Necessary and sufficient conditions for the well e^(−r) + 10e^(−2r) to bind

In the continuum in three dimensions, H = −∇² − g v(r) (ħ = 1, mass ½), with v(r) = e^(−r) + 10e^(−2r). For angular momenta ℓ = 0, 1, 2, 3, 4, 5 and 10, bound the coupling at which the first bound state appears.

Bounds and their coefficients are rounded outwards (lower bounds down, sufficient couplings up). The table of lower bounds and the errors come from the printed numbers.

With t = ln r and λ = ℓ + ½, a sector binds exactly when some w(t), which stands for √r times the radial function, has ∫(w′² + λ²w²) dt < g∫q w² dt, where q = r²v. Hölder's inequality and the sharp Sobolev inequality on the line then require g^p I(p) ≥ C(2λ)^(2p−1), with I(p) = ∫q^p dt and C = p^p Γ(p)²/((p − 1)^(p−1) Γ(2p)) (Glaser–Martin–Grosse–Thirring). p = 1 is Bargmann's condition.

I(1) = ∫ [r e^(−r) + 10r e^(−2r)] dr = 1 + 5/2 = 7/2 = 3.5, so g ≥ 4λ/7
I(5/4) = ∫ r^(3/2) (e^(−r) + 10e^(−2r))^(5/4) dr ≈ 3.56110, so g ≥ 0.93345λ^(6/5)
I(3/2) = ∫ r²(e^(−r) + 10e^(−2r))^(3/2) dr ≈ 3.70859, so g ≥ 1.0658λ^(4/3)
I(2) = ∫ [r³e^(−2r) + 20r³e^(−3r) + 100r³e^(−4r)] dr = 3/8 + 40/27 + 75/32 = 3629/864 ≈ 4.20023, so g ≥ 1.1268λ^(3/2)
I(3) = ∫ [r⁵e^(−3r) + 30r⁵e^(−4r) + 300r⁵e^(−5r) + 1000r⁵e^(−6r)] dr = 40/243 + 225/256 + 288/125 + 625/243 = 46030279/7776000 ≈ 5.91953, so g ≥ 1.0674λ^(5/3)
I(4) = ∫ [r⁷e^(−4r) + 40r⁷e^(−5r) + 600r⁷e^(−6r) + 4000r⁷e^(−7r) + 10000r⁷e^(−8r)] dr = 315/4096 + 8064/15625 + 875/486 + 2880000/823543 + 196875/65536 ≈ 8.89457, so g ≥ 0.99359λ^(7/4)
I(6) = ∫ [r¹¹e^(−6r) + 60r¹¹e^(−7r) + 1500r¹¹e^(−8r) + 20000r¹¹e^(−9r) + 150000r¹¹e^(−10r) + 600000r¹¹e^(−11r) + 1000000r¹¹e^(−12r)] dr ≈ 21.9850, so g ≥ 0.89141λ^(11/6)
p → ∞ is Hardy's bound. q peaks at r ≈ 1.13, where dq/dr = −r(r − 2)e^(−r) − 20r(r − 1)e^(−2r) vanishes, and q ≤ 1.745 gives g ≥ 200λ²/349.

The resulting lower bounds on g are:
ℓ | p = 1 | 5/4 | 3/2 | 2 | 3 | 4 | 6 | ∞
0 | 0.285 | 0.406 | 0.4229 | 0.398 | 0.336 | 0.295 | 0.250 | 0.143
1 | 0.857 | 1.51 | 1.83 | 2.070 | 2.098 | 2.020 | 1.87 | 1.28
2 | 1.42 | 2.80 | 3.61 | 4.45 | 4.915 | 4.938 | 4.78 | 3.58
3 | 2.00 | 4.19 | 5.66 | 7.37 | 8.61 | 8.898 | 8.862 | 7.02
4 | 2.57 | 5.67 | 7.91 | 10.7 | 13.09 | 13.81 | 14.048 | 11.6
5 | 3.14 | 7.21 | 10.3 | 14.5 | 18.2 | 19.62 | 20.295 | 17.3
10 | 6.00 | 15.6 | 24.5 | 38.3 | 53.7 | 60.8 | 66.4 | 63.1

As v never rises, the s wave also needs √g ∫√v dr ≥ π/2 (Calogero–Cohn), and ∫√v dr ≈ 3.90751 gives g ≥ 0.161. Martin's s-wave condition is g² ∫v dr ∫r²v dr ≥ 1. Here ∫v dr = 1 + 5 = 6 and ∫r²v dr = 2 + 5/2 = 9/2 = 4.5, so g ≥ 0.192.

Any trial w gives a sufficient coupling, the left side's integral over the right's. Calogero's has a kink at r = R, and the Sobolev optimizers are smooth.
ℓ = 0: √min(r/R, R/r) with R = 1 gives 1/2.0135, or 0.497. √sech(ln r) gives (3π/8)/2.77668, or 0.42429.
ℓ = 1: min(r/R, R/r)^(3/2) with R = 1.1 gives 3/1.0124, or 2.97. sech²(3 ln(r/1.1)/4) gives (24/5)/2.24865, or 2.135.
ℓ = 2: min(r/R, R/r)^(5/2) with R = 1.1 gives 5/0.65706, or 7.61. sech³(5 ln(r/1.1)/6) gives (64/7)/1.84138, or 4.966.
ℓ = 3: min(r/R, R/r)^(7/2) with R = 1.1 gives 7/0.48222, or 14.52. sech³(7 ln(r/1.1)/6) gives (64/5)/1.42915, or 8.957.
ℓ = 4: min(r/R, R/r)^(9/2) with R = 1.1 gives 9/0.37967, or 23.8. sech⁵(9 ln(r/1.1)/10) gives (1536/77)/1.41846, or 14.0632.
ℓ = 5: min(r/R, R/r)^(11/2) with R = 1.1 gives 11/0.31266, or 35.2. sech⁵(11 ln(r/1.1)/10) gives (512/21)/1.19796, or 20.353.
ℓ = 10: min(r/R, R/r)^(21/2) with R = 1.1 gives 21/0.16540, or 127.0. sech⁸(21 ln(r/1.1)/16) gives (688128/12155)/0.818728, or 69.15.

A validated node count gives the true thresholds, and relative errors are measured from the middle of its interval. The table has them for the better upper bound and for the best finite p above. Its last columns share out the latter's loss, unless that is negligible, between the two inequalities, in the true state (uncertified).
ℓ | between | upper bound's error | p | its error | Hölder's share | Sobolev's
0 | 0.424072 and 0.424073 | 0.051% | 3/2 | 0.28% | 86% | 14%
1 | 2.1181 and 2.1182 | 0.80% | 3 | 0.95% | 62% | 38%
2 | 4.9531 and 4.9532 | 0.26% | 4 | 0.31% | 61% | 39%
3 | 8.9325 and 8.9326 | 0.27% | 4 | 0.39% | 58% | 42%
4 | 14.05734 and 14.05735 | 0.042% | 6 | 0.066% | 63% | 37%
5 | 20.3278 and 20.3279 | 0.12% | 6 | 0.16% | 57% | 43%
10 | 68.870 and 68.871 | 0.41% | 6 | 3.6% | 53% | 47%